Is there a gap in a four-state chain with the moves 01 ↔ 10 and 03 ↔ 21?

Each site of an infinite chain has the states |0⟩, |1⟩, |2⟩, |3⟩, and H = Σhᵢ, where hᵢ acts on 2 consecutive sites as P₁ + P₂ + P₃, with orthogonal projectors on
P₁: 3|01⟩ − 2|10⟩
P₂: 2|03⟩ − 3|21⟩
P₃: |22⟩
Bound Δ, the infimum of the positive spectrum over all finite defects and domain walls between zero-energy states.

All bounds are rounded outwards (lower ones down, upper ones up). The percentage width comes from the printed bounds, as does the factor after “at least”, which is rounded down.

The moves conserve the counts N(1) − N(2) and N(1) + N(3). Up to period 3, the repeating patterns on which no term acts are 0, 1, 3, 02, 13, 23, 002, 023, 113, 123, 133 and 233.

Upper bounds. H maps a finite defect in such patterns only to other shapes and positions of it, and any positive level among these is at least Δ (z is the Bloch phase per step, tried at ±1). A search of hundreds of defects for low levels gave these examples:
- …000 333… and …000 21 333… form a closed class, which stays in place. On it 13H = [[4,−6], [−6,9]]. Here there is 1 zero mode, and the next level is 1.
- …000 22 111… and …000 203 111… form a closed class, which stays in place. On it 13H = [[22,−6], [−6,4]]. Here the lowest level is (13 − 3√13)/13 ≤ 0.1680.
- …000 1 000… only hops, in steps of 1. On it 13H = 13 − 6z − 6z⁻¹. At z = 1 this is 1/13.

On 3 sites, h₁+h₂ splits the strings on which it acts into connected classes:
001 010 100 (and 2 more with this spectrum): [[9,−6,0], [−6,13,−6], [0,−6,4]]/13, eigenvalues 0, 7/13, 19/13
003 021 (and 6 more with this spectrum): [[4,−6], [−6,9]]/13, eigenvalues 0, 1
013 103 121: [[9,−6,0], [−6,8,−6], [0,−6,9]]/13, eigenvalues 0, 9/13, 17/13
022 (and 4 more with this spectrum): 1
203 221: [[4,−6], [−6,22]]/13, characteristic polynomial 13x² − 26x + 4, eigenvalues (13 − 3√13)/13, (13 + 3√13)/13
222: 2

A short certificate, checked exactly, is M = 0.393{h₁,h₂} + 0.607{h₂,h₃} + {h₁,h₃} + ΣᵢΣ_P aᵢ(P) Pᵢ ≥ 0, where h = ΣP:
projector | a₁, a₂, a₃ | 1 − Σa
P₁ | 0.16, 0.465, 0.303 | 0.072
P₂ | 0.16, 0.354, 0.414 | 0.072
P₃ | 0.303, 0.62, 0.005 | 0.072
The anticommutators have total weight 1 at each distance up to 2, as in H², and farther terms commute and have products ≥ 0. So the translates of M add up to at most H² − 0.072H, and Δ ≥ 0.072.

Lower bounds. Let εₘ be the least nonzero level of m consecutive terms with open ends. Terms more than 1 apart commute, so their products are ≥ 0, and ‖h‖ ≤ 1. Squaring the block and adding its translates, as Knabe did, then gives Δ ≥ (mεₘ − 1)/(m − 1), which no length below makes positive. Gosset and Mozgunov's weights j(m + 1 − j) on the terms give (35/32)(ε₅ − 1/7) at m = 5. More flexibly, a semidefinite program makes Σᵢⱼhᵢhⱼ/(m − |i − j|) − γΣhᵢ/m + Y⊗1 − 1⊗Y ≥ 0 on the block, where Y acts on the excited states of m − 1 terms, within each class of strings that they connect. Over all translates Y cancels and only distant products are missing, so H² ≥ γH and Δ ≥ γ.
m | largest matrix | εₘ ≥ | in the class of | Gosset–Mozgunov | unknowns in Y | γ | seconds
2 | 3 | 0.1679 | 203 | none | 3 | none | 0.02
3 | 6 | 0.1679 | 0203 | none | 28 | 0.0769230 | 0.3
4 | 10 | 0.1679 | 00203 | none | – | not run | 0.1
5 | 20 | 0.1679 | 000203 | 0.0273 | – | not run | 0.4

What mattered at m = 3. Each version of that inequality is limited by a worst block state (uncertified), whose products at distance 0, 1, … add up to about the best γ, in units of its energy. With Y = 0 it has 25, 50, 25% of its energy on successive terms (averaged over degenerate states), whereas Y forces equal shares.
version | % of its energy in the leading parts of h | products by distance | γ
Y = 0 | P₂: 50, P₃: 50 | 1.000, −1.248, ≈0 | none
no products beyond distance 1 | P₂: 42, P₃: 34, P₁: 24 | 1.0000, −0.9926 | 0.00737
full | P₁: 100 | 1.0000, −0.9231, ≈0 | 0.0769230

So 0.0769230 ≤ Δ ≤ 1/13, a width of under 0.001% of the upper bound. The level ε₅ exceeds Δ by a factor of at least 2.1.